Building a superpotential for a hollow exponential well, one function at a time

In the continuum in three dimensions, H = −∇² + V(r) (ħ = 1, mass ½), with V(r) = −2r e^(−r). Bound the lowest level E with ℓ = 0 by factorizing H. Errors are relative to the binding energy.

Bounds are rounded outwards (lower ones down, upper ones up). Errors come from the printed numbers, unless stated otherwise.

For ℓ = 0 and any φ(r), let A = d/dr − 1/r + φ. On reduced radial functions H = A†A + L, where L = V + φ′ + 2φ/r − φ², so E ≥ inf L (Barta), as A†A ≥ 0. If the solution of Au = 0 has a finite norm and energy, it gives the upper bound ⟨L⟩. Maximizing inf L is a convex problem. Of 27 candidate terms, each step adds the one that does best and can be rounded and proved in interval arithmetic, with near ties going to the shorter formula. A few of the others, picked by rank, are compared with it, using unrounded and uncertified optima. The tables give each step's bounds, L at a few radii, and the time to round and prove the lower bound. Errors are measured from the middle of the node count's interval.

1. Alone, r e^(−0.04r²) leaves an error of 18%. Using r/(25 + r²) instead would make it about the same, and using r e^(−0.2r) instead would make it 1.1 times as large. With φ = 0.231r e^(−0.04r²), L = 0.693e^(−0.04r²) − 0.01848r²e^(−0.04r²) − 0.053361r²e^(−0.08r²) − 2r e^(−r) ≥ −0.175, tightest at r ≈ 1.6 and 4.1.
2. Adding r/(25 + r²) removes 31% of the error. That gain would be 90% as large with r e^(−r²), under 1% with 1/√r and under 1% with a constant. With φ = 0.08r e^(−0.04r²) + 3.84r/(25 + r²), L = 0.24e^(−0.04r²) − 0.0064r²e^(−0.04r²) − 0.0064r²e^(−0.08r²) + 11.52/(25 + r²) − 0.6144r²e^(−0.04r²)/(25 + r²) − 2r e^(−r) − 22.4256r²/(25 + r²)² ≥ −0.167, tightest at r ≈ 1.5 and 4.8. Here u = r (25 + r²)^(−1.92) exp(e^(−0.04r²)).
3. Adding r e^(−0.1r) removes 46% of the error. That gain would be 97% as large with r e^(−r²), under 1% with 1/√r and under 1% with a constant. With φ = −0.2r e^(−0.04r²) + 17.3r/(25 + r²) − 0.2683r e^(−0.1r), φ′ = (0.016r² − 0.2)e^(−0.04r²) − 17.3(5 + r)(r − 5)/(25 + r²)² + 0.02683(r − 10)e^(−0.1r) and L ≥ −0.1586, tightest at r ≈ 2.0 and 6.7.
4. Adding r e^(−r²) removes 55% of the error. That gain would be 86% as large with r/(1 + r²). With φ = −0.1r e^(−0.04r²) + 12r/(25 + r²) − 0.1575r e^(−0.1r) − 0.09r e^(−r²), φ′ = (0.008r² − 0.1)e^(−0.04r²) − 12(5 + r)(r − 5)/(25 + r²)² + 0.01575(r − 10)e^(−0.1r) + 0.09(2r² − 1)e^(−r²) and L ≥ −0.1532, tightest at r ≈ 2.2 and 5.2.
5. Adding r/(1 + r²) removes 44% of the error. That gain would be 98% as large with r e^(−r). With φ = −0.19r e^(−0.04r²) + 16.95r/(25 + r²) − 0.2635r e^(−0.1r) − 0.045r e^(−r²) − 0.042r/(1 + r²), φ′ = 0.0076(2r² − 25)e^(−0.04r²) − 16.95(5 + r)(r − 5)/(25 + r²)² + 0.02635(r − 10)e^(−0.1r) + 0.045(2r² − 1)e^(−r²) + 0.042(1 + r)(r − 1)/(1 + r²)² and L ≥ −0.1513, tightest at r ≈ 2.3, 3.6 and 6.4.

A validated node count gives −0.148859 < E < −0.148858.
step | lower | error | upper | error | L(0.5) | L(1.6) | L(2.8) | L(4.7) | L(9) | time
1 | −0.175 | 18% | u ∉ L² | – | 0.062 | −0.175 | −0.163 | −0.169 | −0.040 | 20 ms
2 | −0.167 | 12% | −0.1474 | 0.98% | 0.069 | −0.167 | −0.148 | −0.167 | −0.085 | 50 ms
3 | −0.1586 | 6.5% | −0.1475 | 0.91% | 0.0789 | −0.1557 | −0.1580 | −0.1568 | −0.1374 | 0.1 s
4 | −0.1532 | 2.9% | −0.14828 | 0.39% | −0.1085 | −0.1460 | −0.1509 | −0.1525 | −0.1224 | 0.2 s
5 | −0.1513 | 1.6% | −0.1475 | 0.91% | −0.0876 | −0.1496 | −0.1510 | −0.1505 | −0.1292 | 0.3 s

Refitting without one term multiplies the final unrounded error by 2.6 (r e^(−0.04r²)), 3.9 (r/(25 + r²)), 3.1 (r e^(−0.1r)), 2.2 (r e^(−r²)) and 1.8 (r/(1 + r²)). At step 4 the dual optimum (uncertified), the lowest-energy distribution that these terms can't rule out, puts probabilities 0.05, 0.66 and 0.29 at r ≈ 0.833, 2.27 and 5.28. Its ⟨r⟩ ≈ 3.07 and ⟨V⟩ ≈ −0.361 compare with the true 3.10 and −0.355.